A one-dimensional cluster ABCD with contact forces

The real line holds one particle A of mass 9, one particle B of mass 5, one particle C of mass 9 and one particle D of mass 5. H = Σpᵢ²/2mᵢ + Σgᵢⱼδ(xᵢ − xⱼ) over six pairs (ħ = 1), where g(AB) = −2, g(AC) = −1, g(AD) = −2, g(BC) = −1, g(BD) = −2 and g(CD) = −4. Is ABCD stable, and where is the bottom E of its spectrum?

Decimal bounds, including those on the margin of stability, are rounded outwards (lower ones down, upper ones up). Percentages come from the printed bounds.

A pair of reduced mass μ has the cusp exp(−κ|x|), with κ = −μg: κ(AB) = 2 × 45/14 = 45/7, κ(AC) = 1 × 9/2 = 9/2, κ(AD) = 2 × 45/14 = 45/7, κ(BC) = 1 × 45/14 = 45/14, κ(BD) = 2 × 5/2 = 5 and κ(CD) = 4 × 45/14 = 90/7. So AB is bound at −½ × 45/7 × 2 = −45/7, AC is bound at −½ × 9/2 × 1 = −9/4, AD is bound at −½ × 45/7 × 2 = −45/7, BC is bound at −½ × 45/14 × 1 = −45/28, BD is bound at −½ × 5 × 2 = −5 and CD is bound at −½ × 90/7 × 4 = −180/7.

Hall–Post: the internal kinetic energy is the sum of the pairs' relative ones with weights (mᵢ + mⱼ)/28, and each weight divides that pair's energy. That gives E ≥ −(45/7)/(1/2) − (9/4)/(9/14) − (45/7)/(1/2) − (45/28)/(1/2) − 5/(5/14) − (180/7)/(1/2) = −685/7 ≥ −97.8572.

Barta: E is at least the least Hψ/ψ of any positive ψ. The product ψ of the six cusps cancels every δ, and decays in each gap at the rate a = Σκ of the pairs spanning it. With vᵢ = −∂ᵢ ln ψ/mᵢ, the twelve orderings up to reflection have
ordering | a | v | Hψ/ψ = −Σ½mv² | probability, rounded to sum to 1
ABCD | 243/14, 134/7, 170/7 | −27/14, −5/14, −4/7, 34/7 | −15191/196 | 0.0889
ABDC | 243/14, 134/7, 144/7 | −27/14, −5/14, −2/7, 16/7 | −7991/196 | 0.1050
ACBD | 243/14, 405/14, 170/7 | −27/14, −9/7, 13/14, 34/7 | −16721/196 | 0.0588
ACDB | 243/14, 405/14, 205/14 | −27/14, −9/7, 20/7, 41/14 | −12941/196 | 0.0976
ADBC | 243/14, 403/14, 144/7 | −27/14, −16/7, 23/14, 16/7 | −11771/196 | 0.0698
ADCB | 243/14, 403/14, 205/14 | −27/14, −16/7, 11/7, 41/14 | −12221/196 | 0.0981
BACD | 205/14, 134/7, 170/7 | −41/14, −1/2, −4/7, 34/7 | −16271/196 | 0.1054
BADC | 205/14, 134/7, 144/7 | −41/14, −1/2, −2/7, 16/7 | −9071/196 | 0.1244
BCAD | 205/14, 403/14, 170/7 | −41/14, −11/7, 1/2, 34/7 | −18161/196 | 0.0701
BDAC | 205/14, 405/14, 144/7 | −41/14, −20/7, 13/14, 16/7 | −13571/196 | 0.0823
CABD | 144/7, 405/14, 170/7 | −16/7, −13/14, 13/14, 34/7 | −17351/196 | 0.0497
CBAD | 144/7, 403/14, 170/7 | −16/7, −23/14, 1/2, 34/7 | −17711/196 | 0.0499
The least value, in BCAD, proves E ≥ −18161/196 ≥ −92.6582. The probabilities go as 1/Πa, and averaging with their unrounded values gives E ≤ −68.5494.

The v need not be a gradient. Squaring ∂ᵢ + mᵢvᵢ proves E ≥ −max Σ½mv² whenever the separation speeds of two neighbours, before and after their exchange, add up to at least −2g: 4 for AB, 2 for AC, 4 for AD, 2 for BC, 4 for BD and 8 for CD. The optimum rounds to this, with v reversed and negated in mirror images.
ordering | v | Σ½mv²
ABCD | −2.09, −0.36, −0.19, 4.47 | 70.09515
ABDC | −2.44, −0.78, −0.3, 3.04 | 70.1244
ACBD | −1.85, −1.03, 0.8, 4.4 | 70.1753
ACDB | −1.97, −1.35, 2.78, 3.18 | 70.2673
ADBC | −2.4, −1.87, 1.65, 2.53 | 70.27255
ADCB | −2.28, −2.07, 1.8, 2.92 | 70.00105
BACD | −2.84, −0.57, −0.29, 4.39 | 70.18475
BADC | −3.27, −0.93, −0.37, 2.95 | 70.1278
BCAD | −2.65, −1.3, 0.42, 4.21 | 70.2653
BDAC | −3.27, −2.52, 0.92, 2.3 | 70.22205
CABD | −2.05, −0.87, 1.01, 4.26 | 70.23655
CBAD | −2.12, −1.47, 0.65, 4.12 | 69.9643
In BACD, for instance, BA has 2.27 + 1.73 = 4 with ABCD, AC has 0.28 + 1.72 = 2 with BCAD and CD has 4.68 + 3.32 = 8 with BADC. Hence E ≥ −70.27255.

For an upper bound, let the rate in a gap depend freely on the two groups that it separates: a = 18.9 for A–BCD, 15 for B–ACD, 22.5 for C–ABD, 22.6 for D–ABC, 21.2 for AB–CD, 28.7 for AC–BD and 29 for AD–BC.
ordering | probability, rounded to sum to 1 | v | Σ½mv² | contacts Σga
ABCD | 0.0884 | −2.1, −0.46, −7/45, 4.52 | 71.56 | −37.8 − 21.2 − 90.4 = −149.4
ABDC | 0.0888 | −2.1, −0.46, −0.26, 2.5 | 48.67 | −37.8 − 42.4 − 90 = −170.2
ACBD | 0.0653 | −2.1, −49/45, 1.22, 4.52 | 79.98 | −18.9 − 28.7 − 45.2 = −92.8
ACDB | 0.0984 | −2.1, −49/45, 2.74, 3 | 66.45 | −18.9 − 114.8 − 30 = −163.7
ADBC | 0.0650 | −2.1, −2.02, 1.3, 2.5 | 62.40 | −37.8 − 58 − 22.5 = −118.3
ADCB | 0.0974 | −2.1, −2.02, 14/9, 3 | 63.43 | −37.8 − 116 − 15 = −168.8
BACD | 0.1114 | −3, −31/45, −7/45, 4.52 | 75.82 | −30 − 21.2 − 90.4 = −141.6
BADC | 0.1119 | −3, −31/45, −0.26, 2.5 | 52.93 | −30 − 42.4 − 90 = −162.4
BCAD | 0.0815 | −3, −14/9, 32/45, 4.52 | 86.74 | −15 − 29 − 45.2 = −89.2
BDAC | 0.0827 | −3, −2.74, 31/45, 2.5 | 71.53 | −30 − 57.4 − 22.5 = −109.9
CABD | 0.0549 | −2.5, −31/45, 1.22, 4.52 | 85.06 | −22.5 − 57.4 − 45.2 = −125.1
CBAD | 0.0543 | −2.5, −1.3, 32/45, 4.52 | 85.70 | −22.5 − 58 − 45.2 = −125.7
The unrounded entries give E ≤ −69.3048, and sums of 3, 8 and 24 such functions give −69.3710, −69.5599 and −69.6102 (1.0 s).

Against E ≤ −69.6102, relative gaps are 41% for Hall–Post, 33% for Barta and 0.79% for the unrounded v, whose bound is −70.1621 (20 ms). Uncertified, the optimum's multipliers (and the trial state) give probability 0.118 (0.113) to BACD, 0.097 (0.107) to BADC and 0.097 (0.099) to ACDB, the trial state's three likeliest orderings, while ⟨δ⟩ is 9.88 (9.90) for AB, 10.35 (10.72) for AC, 11.28 (10.97) for AD, 8.83 (9.02) for BC, 9.56 (9.32) for BD and 14.93 (14.75) for CD.

The same bound on the fragments gives thresholds of at least −42.0332 for B + ACD, at least −37.9540 for A + BCD, −225/7 for AB + CD, at least −23.8071 for C + ABD, at least −13.1588 for D + ABC, −225/28 for AD + BC and −29/4 for AC + BD. So ABCD is stable, by at least 27.5770, or about 40% of |E|.